Infinite repulsion and resonating singlets on a graph of eight sites and 13 bonds

N electrons, at most one to a site, have the one-particle Hamiltonian T for each spin. Enclose the lowest eigenvalue E₀ for
  (a) T = (−c₁†c₂ − c₂†c₄ − c₂†c₇ − c₂†c₈ − c₃†c₄ − c₃†c₅ − c₃†c₆ − c₄†c₅ − c₄†c₆ − c₄†c₇ − c₄†c₈ − c₅†c₆ − c₇†c₈ + h.c.) − c₂†c₂ − 2c₄†c₄ + c₇†c₇; N = 6
  (b) T = (−2c₁†c₂ − 2c₂†c₄ − c₂†c₇ − 2c₂†c₈ − c₃†c₄ − c₃†c₅ − c₃†c₆ − c₄†c₅ − c₄†c₆ − 2c₄†c₇ − 4c₄†c₈ − c₅†c₆ − 2c₇†c₈ + h.c.) − c₁†c₁ − 7c₂†c₂ − c₃†c₃ − 7c₄†c₄ − 7c₈†c₈; N = 6
  (c) T = (−c₁†c₂ − 2c₂†c₄ − 4c₂†c₇ − 2c₂†c₈ − 2c₃†c₄ − c₃†c₅ − 2c₃†c₆ − 2c₄†c₅ − 4c₄†c₆ − 2c₄†c₇ − c₄†c₈ − 2c₅†c₆ − 2c₇†c₈ + h.c.) − 8c₂†c₂ − 7c₄†c₄ − 5c₆†c₆ − 6c₇†c₇; N = 6

Bounds are rounded outwards (lower ones down, upper ones up). Percentages come from the rounded numbers as printed.

(a) Let P remove double occupancy, so that the Hamiltonian is H = PTP, summed over spins. For b = Σ vᵢcᵢ, the positive operator bPb†, summed over spins, acts as 2Σ vᵢ²(1 − nᵢ) minus the cross terms of b†b (Brandt and Giesekus). With b = c₁ + c₂, c₃ + c₄ + c₅ + c₆, c₂ + c₄ + c₇ + c₈, the vᵢ² add to (1, 2, 1, 2, 1, 1, 1, 1), and
  H = Σ bPb† − 20 + 2n₁ + 3n₂ + 2n₃ + 2n₄ + 2n₅ + 2n₆ + 3n₇ + 2n₈.
Filling the six sites with the smallest coefficients gives E₀ ≥ −20 + 12 = −8.

Apply every b† of both spins to the vacuum, and then P. Each Pb† annihilates the result, since Pb†P = Pb† and b†² = 0. Up to a common factor, each b†↑b†↓ places one singlet (i,j) = (c†ᵢ↑c†ⱼ↓ + c†ⱼ↑c†ᵢ↓)/√2 with amplitude vᵢvⱼ. Two coverings of the same sites form loops together, and overlap by (−½)^(N/2 − loops). Each row collects the coverings with the same empty sites:
empty sites | state | squared norm
3, 4 | (1,2)(5,6)(7,8) | 1
3, 5 | (1,2)(4,6)(7,8) | 1
3, 6 | (1,2)(4,5)(7,8) | 1
3, 7 | (1,2)(4,8)(5,6) | 1
3, 8 | (1,2)(4,7)(5,6) | 1
4, 5 | (1,2)(3,6)(7,8) | 1
4, 6 | (1,2)(3,5)(7,8) | 1
5, 6 | (1,2)(3,4)(7,8) | 1
5, 7 | (1,2)(3,6)(4,8) | 1
5, 8 | (1,2)(3,6)(4,7) | 1
6, 7 | (1,2)(3,5)(4,8) | 1
6, 8 | (1,2)(3,5)(4,7) | 1
The squares vanish on this state. Its energy is the rest of H with every nᵢ = 1, less the empty sites' coefficients averaged by these norms: ⟨H⟩ = −2 − (9·4 + 3·5)/12 = −25/4 = −6.25.

Hence −8 ≤ E₀ ≤ −6.25, a gap of 54% of the trial energy's depth below the best single configuration (at −3). Numerically (uncertified) E₀ ≈ −6.3852, so the lower bound has 92% of the slack.

(b) With b = c₁ + 2c₂, c₃ + c₄ + c₅ + c₆, c₂ + 2c₄ + c₇ + 2c₈, the vᵢ² add to (1, 5, 1, 5, 1, 1, 1, 4), and
  H = Σ bPb† − 38 + n₁ + 3n₂ + n₃ + 3n₄ + 2n₅ + 2n₆ + 2n₇ + n₈.
Filling the six sites with the smallest coefficients gives E₀ ≥ −38 + 9 = −29.

The projected product has the parts
empty sites | state | squared norm
3, 4 | 4(1,2)(5,6)(7,8) | 16
3, 5 | 4(1,2)(4,6)(7,8) | 16
3, 6 | 4(1,2)(4,5)(7,8) | 16
3, 7 | 8(1,2)(4,8)(5,6) | 64
3, 8 | 4(1,2)(4,7)(5,6) | 16
4, 5 | 4(1,2)(3,6)(7,8) | 16
4, 6 | 4(1,2)(3,5)(7,8) | 16
5, 6 | 4(1,2)(3,4)(7,8) | 16
5, 7 | 8(1,2)(3,6)(4,8) | 64
5, 8 | 4(1,2)(3,6)(4,7) | 16
6, 7 | 8(1,2)(3,5)(4,8) | 64
6, 8 | 4(1,2)(3,5)(4,7) | 16
So ⟨H⟩ = −23 − (160·4 + 128·3 + 16·2 + 32·5)/336 = −559/21 ≤ −26.6190.

Hence −29 ≤ E₀ ≤ −26.6190, a gap of 66% of the trial energy's depth below the best single configuration (at −23). Numerically E₀ ≈ −26.7092, so the lower bound has 96% of the slack.

(c) With b = c₁ + c₂, c₃ + 2c₄ + c₅ + 2c₆, 2c₂ + c₄ + 2c₇ + c₈, the vᵢ² add to (1, 5, 1, 5, 1, 4, 4, 1), and
  H = Σ bPb† − 44 + 2n₁ + 2n₂ + 2n₃ + 3n₄ + 2n₅ + 3n₆ + 2n₇ + 2n₈.
Filling the six sites with the smallest coefficients gives E₀ ≥ −44 + 12 = −32.

The projected product has the parts
empty sites | state | squared norm
3, 4 | 4(1,2)(5,6)(7,8) | 16
3, 5 | 8(1,2)(4,6)(7,8) | 64
3, 6 | 4(1,2)(4,5)(7,8) | 16
3, 7 | 2(1,2)(4,8)(5,6) | 4
3, 8 | 4(1,2)(4,7)(5,6) | 16
4, 5 | 4(1,2)(3,6)(7,8) | 16
4, 6 | 2(1,2)(3,5)(7,8) | 4
5, 6 | 4(1,2)(3,4)(7,8) | 16
5, 7 | 2(1,2)(3,6)(4,8) | 4
5, 8 | 4(1,2)(3,6)(4,7) | 16
6, 7 | (1,2)(3,5)(4,8) | 1
6, 8 | 2(1,2)(3,5)(4,7) | 4
So ⟨H⟩ = −26 − (69·5 + 104·4 + 4·6)/177 = −5387/177 ≤ −30.4350.

Hence −32 ≤ E₀ ≤ −30.4350, a gap of 35% of the trial energy's depth below the best single configuration (at −26). Numerically E₀ ≈ −30.4929, so the lower bound has 96% of the slack.